A two-dimensional donor in a disc with a magnetic field: Temple and Lehmann bounds

In effective atomic units, H = ½(−i∇ + A)² − 1/r acts in the 2D continuum region r < 1.5, with ψ = 0 at r = 1.5. The vector potential A_φ = ½r describes a uniform field B = 1. States go as e^(imφ). Enclose E, the second level with m = 0. Levels are counted within that sector.

Bounds, including intermediate ones, are rounded outwards (lower ones down, upper ones up). Gaps and percentages come from the printed numbers.

If E < ρ ≤ E₃, the third level, then (H − E)(H − ρ) ≥ 0. That gives Temple's E ≥ ⟨H⟩ − variance/(ρ − ⟨H⟩) whenever ⟨H⟩ < ρ. Here ½(m/r + A_φ)² = 0.125r². The term 0.125r² is at least 0. Removing the wall at r = 1.5 lowers every level, to the Coulomb level n = 5/2, so E₃ ≥ −1²/(2·2.5²) = −0.08000. A share 0.35 of the kinetic energy holds −1/r above its level n = 1/2, −2/0.35. The other 0.65 sees the empty cavity, whose third level exceeds 16.64, so E₃ ≥ 0.65·16.64 − 2/0.35 ≥ 5.101. For a higher floor, a polynomial with two nodes whose local energy Hψ/ψ is proved to exceed 13.48 shows that E₃ does too. Rounding down, take ρ = 13.4.

Put r = 1.5x and write the radial function as f(x). On 0 < x < 1,
  Hf = [−64x f″ − 64f′ − (192 − 81x³)f]/(288x).
The measure is x dx, and f needs f(1) = 0. In two dimensions ⟨H²⟩ diverges without the cusp f′(0) = −3f(0), so that is imposed too. The first three basis functions are
  f₁ = 1 − 3x + 2x²,  Hf₁ = 2/9 − (4/3)x + (9/32)x² − (27/32)x³ + (9/16)x⁴
  f₂ = x² − x³,  Hf₂ = −8/9 + (4/3)x + (2/3)x² + (9/32)x⁴ − (9/32)x⁵
  f₃ = x³ − x⁴,  Hf₃ = −2x + (26/9)x² + (2/3)x³ + (9/32)x⁵ − (9/32)x⁶
i, j | ⟨fᵢ, fⱼ⟩ | ⟨fᵢ, Hfⱼ⟩ | ⟨Hfᵢ, Hfⱼ⟩
1, 1 | 1/60 | 923/40320 | 1302095/4644864
1, 2 | −1/420 | −911/26880 | ≈−0.198854285
2, 2 | 1/168 | 1343/80640 | 24209677/127733760
1, 3 | −1/420 | −1499/60480 | −13893967/63866880
2, 3 | 1/252 | 4853/332640 | ≈0.208006655
3, 3 | 1/360 | 18167/1330560 | ≈0.247123136

The 2×2 secular equation 608256ε² − 1641600ε − 4990111 = 0 has roots −1.8167 and 4.5157 (rounded up), so E ≤ 4.5157. Lehmann's vector, which maximizes the Temple bound, is near
  f = f₁ − 2f₂ = 1 − 3x + 2x³,
  Hf = 2 − 4x − (101/96)x² − (27/32)x³ + (9/16)x⁵,
with ⟨H⟩ = 3025/672 ≈ 4.501 and variance 16.41. Subtracting 16.41/8.899 ≈ 1.844 gives E ≥ 2.65.
The 3×3 secular equation ε³ − 19.1720ε² + 27.6038ε + 124.154 ≈ 0 has roots −1.8604, 3.8938 and 17.139 (rounded up), so E ≤ 3.8938. Lehmann's vector is near
  f = 8f₁ − 33f₂ + 30f₃ = 8 − 24x − 17x² + 63x³ − 30x⁴,
  Hf = 280/9 − (344/3)x + (803/12)x² + (53/4)x³ − (153/32)x⁴ + (567/32)x⁵ − (135/16)x⁶,
with ⟨H⟩ ≈ 3.90328 and variance 0.1475. Subtracting 0.1475/9.497 ≈ 0.01553 gives E ≥ 3.8877.

More polynomials close the gap, which is given relative to Δ = E₃ − E ≈ 9.59:
functions | Ritz upper | Temple with Ritz's vector | Lehmann lower | gap/Δ | seconds
2 | 4.6 | 2.6 | 2.6 | 0.21 | 0.003
3 | 3.8938 | 3.8611 | 3.8879 | 6.2e-4 | 0.003
4 | 3.8916 | 3.8844 | 3.8882 | 3.5e-4 | 0.004
5 | 3.890748 | 3.890559 | 3.890723 | 2.6e-6 | 0.007
7 | 3.890739478 | 3.890739241 | 3.890739389 | 9.3e-9 | 0.01

The lower bound that each floor gives, with three functions:
floor | ρ | Lehmann
free atom | −0.08 | no bound
shared kinetic energy | 5.101 | 3.79271
local energy | 13.48 | 3.88807
At ρ = 13.4, raising the lower bound from 3.8879 to 3.890739389 closes 48% of the 3-function gap.

Local-energy bounds on the same level as the outer wall moves:
outer wall's r | lower | upper
1.05 | 9.5996 | 9.5997
1.35 | 5.1223 | 5.1224
1.5 | 3.8907 | 3.8908
1.95 | 1.9108 | 1.9109